The magnetization curve of a spin-½ Heisenberg strip with two sites, two hexagons and one octagon per cell

Each cell n ∈ ℤ has spins aₙ and bₙ of length ½ (ħ = 1), and

H = H₀ − h Sᶻ_total, with H₀ = Σₙ [aₙ·bₙ + 2 (aₙ·bₙ₊₁ + bₙ·aₙ₊₂)].

Bound M, the ground state's Sᶻ per cell, for h ≥ 0.

Bounds on energies, M and h are rounded outwards (lower ones down, upper ones up). Widths come from the printed bounds.

Let e(h) be the ground-state energy per cell. At h = 3.6, the translates of

K = a₁·b₁ + 2 a₁·b₂ + 2 b₁·a₃ − 2 aᶻ₁ − 0.1 aᶻ₂ − 1.5 aᶻ₃ − 2 bᶻ₁ − 1.6 bᶻ₂

add up to H. The lowest sectors of K begin at −3.041 for total Sᶻ = −½ (10 states), −3.141 for ½ (10), −3.113 for 3/2 (5) and −2.35 for 5/2 (1). So e(3.6) ≥ −3.141.

Below, L ≤ e comes in the same way from clusters of up to eleven spins, with optimized weights. These are separate certificates, which are not printed, and L(3.6) = −2.831 improves on the bound from K. A matrix-product state with ⟨H₀⟩ ≤ ε and magnetization m (both rounded safely) gives e ≤ U = ε − hm, rounded up. Reversing all spins shows that M ≥ 0 for h > 0. A ground state at h is a trial state at h′, so (h′ − h)M ≤ U(h) − L(h′), and the best h′ on each side gives the last column. A cluster certificate proves M = 1 for h > 5.001.

h | ε | m | U | L | proved M
0 | −1.8944 | 0 | −1.8944 | −2.078 | within ±0.19
0.4 | −1.8864 | 0.0383 | −1.9017 | −2.083 | 0 to 0.23
0.8 | −1.8564 | 0.088 | −1.9268 | −2.1 | 0 to 0.28
1.2 | −1.8033 | 0.141 | −1.9725 | −2.132 | 0 to 0.33
1.6 | −1.7269 | 0.1955 | −2.0397 | −2.183 | 0 to 0.38
2 | −1.6237 | 0.2527 | −2.1291 | −2.262 | 0.02 to 0.44
2.4 | −1.4892 | 0.3138 | −2.2423 | −2.367 | 0.09 to 0.50
2.8 | −1.3174 | 0.3799 | −2.3811 | −2.49 | 0.16 to 0.55
3.2 | −1.1058 | 0.4503 | −2.5467 | −2.649 | 0.23 to 0.62
3.6 | −0.8402 | 0.5283 | −2.742 | −2.831 | 0.31 to 0.69
4 | −0.4832 | 0.6221 | −2.9716 | −3.036 | 0.40 to 0.77
4.4 | −0.0007 | 0.7368 | −3.2426 | −3.288 | 0.51 to 0.87
4.8 | 0.6546 | 0.879 | −3.5646 | −3.587 | 0.69 to 0.97
5.2 | 1.25 | 1 | −3.95 | −3.95 | 1

The trial magnetization rises at every step of this grid until it saturates.

At h = 2.4, the rows 1.2 and 3.6 give (−2.132 + 2.2423)/1.2 ≤ M ≤ (−2.2423 + 2.831)/1.2. That interval depends on the cluster (a run of sites in the order a₁, b₁, a₂, …) as follows. The row a₁…a₃ beats the −3.141 of K on the same cluster, because K has simple weights in place of the optimal ones.

best of up to three clusters of each length, by the sum of both L | L(1.2) | L(3.6) | M(2.4) | width, as a part of saturation | time
a₁…a₃ | −3.035 | −3.089 | 0 to 0.71 | 71% | 0.08 s
a₁…b₃ | −3.027 | −3.081 | 0 to 0.70 | 70% | 0.08 s
a₁…a₄ | −2.337 | −2.962 | 0 to 0.60 | 60% | 0.2 s
b₁…a₅ | −2.222 | −2.908 | 0.01 to 0.56 | 55% | 0.6 s
a₁…a₅ | −2.217 | −2.899 | 0.02 to 0.55 | 53% | 1 s
b₁…a₆ | −2.146 | −2.841 | 0.08 to 0.50 | 42% | 1 s
first table (up to 11 spins) | −2.132 | −2.831 | 0.09 to 0.50 | 41% | 4 s

The rounded table can't prove an exactly flat plateau, but it limits how wide one can be. A state of magnetization M has ⟨H₀⟩ ≥ L + hM for every row of the first table. To be a ground state it must lie at or below every trial energy, which is possible only between the fields listed here for chosen values of M.

M | ⟨H₀⟩ ≥ | lowest h | highest h
0 | −2.078 | 0 | (−1.7269 + 2.078)/0.1955 ≤ 1.80
1/2 | −1.031 | (−1.031 + 1.4892)/(0.5 − 0.3138) ≥ 2.46 | (−0.0007 + 1.031)/(0.7368 − 0.5) ≤ 4.36